The best order of 6 unequal ions in a linear harmonic trap

6 classical particles move on the x axis: 4 of kind A (charge q = 1, trap energy 0.5x²) and 2 of kind B (charge q = 2, trap energy x²). A pair at distance r adds qq′/r. Find the order in the ground state, and enclose its energy E₀.

Bounds, including the cost of other orders, are rounded outwards (lower ones down, upper ones up) after allowing for numerical error, which can move even a round value, and the closest rival's energy is rounded down and its slack up. Percentages come from the printed bounds.

Clusters first. Write each trap energy as kx²/2. The k total 8, so Lagrange's identity bounds the trap energy below by Σ_pairs kk′r²/16, and each pair can be minimized alone.
pair | number | energy | best r | minimum
AA | 6 | (1/16)r² + 1/r | 2 | 0.7500
AB | 8 | (1/8)r² + 2/r | 2 | 1.5000
BB | 1 | (1/4)r² + 4/r | 2 | 3.0000
So E₀ ≥ 19.49. The sum of a triple's three such pair energies has the minimum (certified as below) AAA 2.510 (×4), ABA 4.089 (×12), ABB 6.592 (×4). Each pair lies in 4 triples, and dividing the total by 4 gives E₀ ≥ 21.36. The 15 clusters of 4, divided by 6, give 22.90. The 6 clusters of 5, divided by 4, give 24.16.

In a fixed order each pair energy is convex in x′ − x, so it lies above its tangent at trial positions, a constant force qq′/r². The particles then decouple. With G the net force on one from the others, minimizing kx²/2 − Gx gives E ≥ E_trial − Σ (kx − G)²/(2k) for that whole order. Take AABBAA at −2.35, −1.5, −0.55, 0.55, 1.5, 2.35. For each later particle, a row gives the distance, the pair energy and the force on that particle.
A₁ | 0.85, 1.17647, 1.3841 | 1.8, 1.11111, 0.6173 | 2.9, 0.68966, 0.2378 | 3.85, 0.25974, 0.0675 | 4.7, 0.21277, 0.0453
A₂ | 0.95, 2.10526, 2.2161 | 2.05, 0.97561, 0.4759 | 3, 0.33333, 0.1111 | 3.85, 0.25974, 0.0675
B₃ | 1.1, 3.63636, 3.3058 | 2.05, 0.97561, 0.4759 | 2.9, 0.68966, 0.2378
B₄ | 0.95, 2.10526, 2.2161 | 1.8, 1.11111, 0.6173
A₅ | 0.85, 1.17647, 1.3841
particle | G | kx | slack
A₁ | −2.352 | −2.35 | 2.00×10⁻⁶
A₂ | −1.4865 | −1.5 | 9.11×10⁻⁵
B₃ | −1.1861 | −1.1 | 0.00185
B₄ | 1.1861 | 1.1 | 0.00185
A₅ | 1.4865 | 1.5 | 9.11×10⁻⁵
A₆ | 2.352 | 2.35 | 2.00×10⁻⁶
The rows' pair energies sum to 3.44975 + 3.67394 + 5.30163 + 3.21637 + 1.17647, and the trap adds 8.37750. The minimum for AABBAA is therefore in [25.1917, 25.1957].

trial for AABBAA | lower | upper | gap/E₀
equal spacing 0.9 from −2.25, matched to the equilibrium | 23.2 | 25.5 | 9.1%
equilibrium rounded to 0.1 | 24.71 | 25.25 | 2.1%
equilibrium rounded to 0.01 | 25.1917 | 25.1957 | 0.016%
equilibrium rounded to 0.001 | 25.195225 | 25.195284 | 0.00023%
Measured from the final upper bound, the cluster bounds leave 23%, 15%, 9.1% and 4.1%.

The closest rival, AAABBA, taken at −2.39, −1.56, −0.83, 0.06, 1.19, 2.28, has the unbalanced forces −0.008, 0.041, −0.001, −0.038, −0.02, 0.026, so it can't go below its energy less its slack, 25.297 − 0.002 = 25.295. Certifying all 9 orders (up to reflection) at their equilibria, in interval arithmetic, took 0.01 s.
rank | order | spacings | E, at least
1 | AABBAA | 0.85, 0.95, 1.11, 0.95, 0.85 | 25.195278
2 | AAABBA | 0.83, 0.73, 0.89, 1.13, 1.10 | 25.297
3 | AABABA | 0.85, 0.94, 0.88, 0.91, 1.09 | 25.300
4 | ABAABA | 1.08, 0.89, 0.68, 0.89, 1.08 | 25.436
5 | AAABAB | 0.83, 0.72, 0.88, 0.90, 0.97 | 25.555
6 | AABAAB | 0.85, 0.93, 0.87, 0.69, 0.95 | 25.588
7 | AAAABB | 0.83, 0.71, 0.68, 0.87, 1.21 | 25.640
8 | ABAAAB | 1.08, 0.88, 0.67, 0.68, 0.95 | 25.732
9 | BAAAAB | 0.94, 0.67, 0.65, 0.67, 0.94 | 26.033
The first equilibrium's energy is at most 25.195279. So 25.195278 ≤ E₀ ≤ 25.195279, and the ground state is AABBAA. Any inequivalent order costs at least 0.10 more, about 0.40% of E₀.